A wire network of five cells at flux 1/10 per square

· 1 2 2 · ·
3 1 1 1 1 1
· 1 4 5 5 ·

Equal digits mark the unit squares of one cell, and thin wires follow the cells' outlines. With f = 1/10 flux quanta per square, bound the lowest eigenvalue λ of (−i d/ds − a)², where a is the vector potential along a wire and junctions are Kirchhoff. In a superconductor, λ sets the Little–Parks shift of Tc.

Bounds are rounded outwards (lower ones down, upper ones up). Percentages come from the printed bounds.

From the picture's lower left corner, the junctions are at A(2, 3), B(1, 2), C(4, 2), D(1, 1), E(3, 1), F(5, 1), G(2, 0), H(3, 0). A ring of length P whose flux is δ from an integer costs at least (2πδ/P)². Share out each wire's kinetic energy among rings:

cells enclosed | wires | P | flux | level | share | share×level ≥
1 | AB AC′ BD CF DG EF EG | 16 | 7/10 | 9π²/6400 | 1/2 | 0.0069
2 | AC AC′ | 6 | 1/5 | π²/225 | 1/2 | 0.0219
3 | BD BD′ | 4 | 1/10 | π²/400 | 1/2 | 0.0123
4 | EG EH GH | 4 | 1/10 | π²/400 | 1/2 | 0.0123
5 | EF EH FH | 6 | 1/5 | π²/225 | 1/2 | 0.0219
1, 2, 3, 4, 5 | AB AC BD′ CF DG FH GH | 18 | 13/10 | π²/900 | 1/2 | 0.0054

No wire's shares may exceed 1 in all, and each wire collects share×level from every ring through it. The phase θ is for later.

wire | cells beside it | ℓ | θ = 2πf∫x dy | share used | cost per probability
AB | 1 | 2 | −π/5 | 1 | 0.0069 + 0.0054 = 0.0123
AC | 2 | 3 | −4π/5 | 1 | 0.0219 + 0.0054 = 0.0273
AC′ | 1, 2 | 3 | −2π/5 | 1 | 0.0069 + 0.0219 = 0.0288
BD | 1, 3 | 1 | −π/5 | 1 | 0.0069 + 0.0123 = 0.0192
BD′ | 3 | 3 | 0 | 1 | 0.0123 + 0.0054 = 0.0177
CF | 1 | 4 | −6π/5 | 1 | 0.0069 + 0.0054 = 0.0123
DG | 1 | 2 | −π/5 | 1 | 0.0069 + 0.0054 = 0.0123
EF | 1, 5 | 2 | 0 | 1 | 0.0069 + 0.0219 = 0.0288
EG | 1, 4 | 2 | −2π/5 | 1 | 0.0069 + 0.0123 = 0.0192
EH | 4, 5 | 1 | −3π/5 | 1 | 0.0123 + 0.0219 = 0.0342
FH | 5 | 3 | −π | 1 | 0.0219 + 0.0054 = 0.0273
GH | 4 | 1 | 0 | 1 | 0.0123 + 0.0054 = 0.0177

The cheapest wire bounds the whole, so λ ≥ 0.0123, set by AB, CF and DG. From above, London's trial state has constant modulus. If its phase winds (1, 0, 0, 0, 0) times around the cells, its loop currents 2πj obey Kirchhoff's equations, with lengths as resistances and winding − flux as the source:

16j₁ − 3j₂ − j₃ − 2j₄ − 2j₅ = 1 − 7/10
−3j₁ + 6j₂ = −1/5
−j₁ + 4j₃ = −1/10
−2j₁ + 4j₄ − j₅ = −1/10
−2j₁ − j₄ + 6j₅ = −1/5

Thus j ≈ (0.002234, −0.032216, −0.024441, −0.033423, −0.038159), and Σj×(right side) ≈ 0.020532. Times 4π², over the total length 27, this gives λ ≤ 0.03003. The windings (0, 0, 0, 0, 0) give the next-lowest value, 0.1438.

Solving on each wire gives an exact count. The levels below k² number Σ⌊kℓ/π⌋ plus the negative pivots of the Hermitian matrix with diagonal Σ cot kℓ and off-diagonals −Σexp(iθ)/sin kℓ.

Here every kℓ is below π, so only the pivots count.

k | pivots, A to H | count
0.1707 | 6.37, 8.99, 2.81, 3.30, 11.4, 3.98, 7.56, 0.0016 | 0
0.1708 | 6.37, 8.99, 2.81, 3.30, 11.4, 3.98, 7.56, −0.0048 | 1

The count gives 0.029138 ≤ λ ≤ 0.029173. The rings reach 42% of that upper bound, and London's exceeds it by 2.9%.

The three methods at this and other fields:

flux f | rings' bound, best shares | λ | London's bound | windings
1/20 | 0.0188 | 0.0335 to 0.0336 | 0.0360 | (0, 0, 0, 0, 0)
1/10 | 0.0128 | 0.029138 to 0.029173 | 0.0301 | (1, 0, 0, 0, 0)
1/5 | 0.0236 | 0.106 to 0.107 | 0.121 | (2, 0, 0, 0, 0)
3/10 | 0.0241 | 0.113 to 0.114 | 0.132 | (2, 1, 0, 0, 1)
2/5 | 0.0228 | 0.0683 to 0.0684 | 0.130 | (3, 1, 0, 0, 1)
1/2 | 0.0187 | 0.0474 to 0.0475 | 0.188 | (4, 1, 0, 0, 1)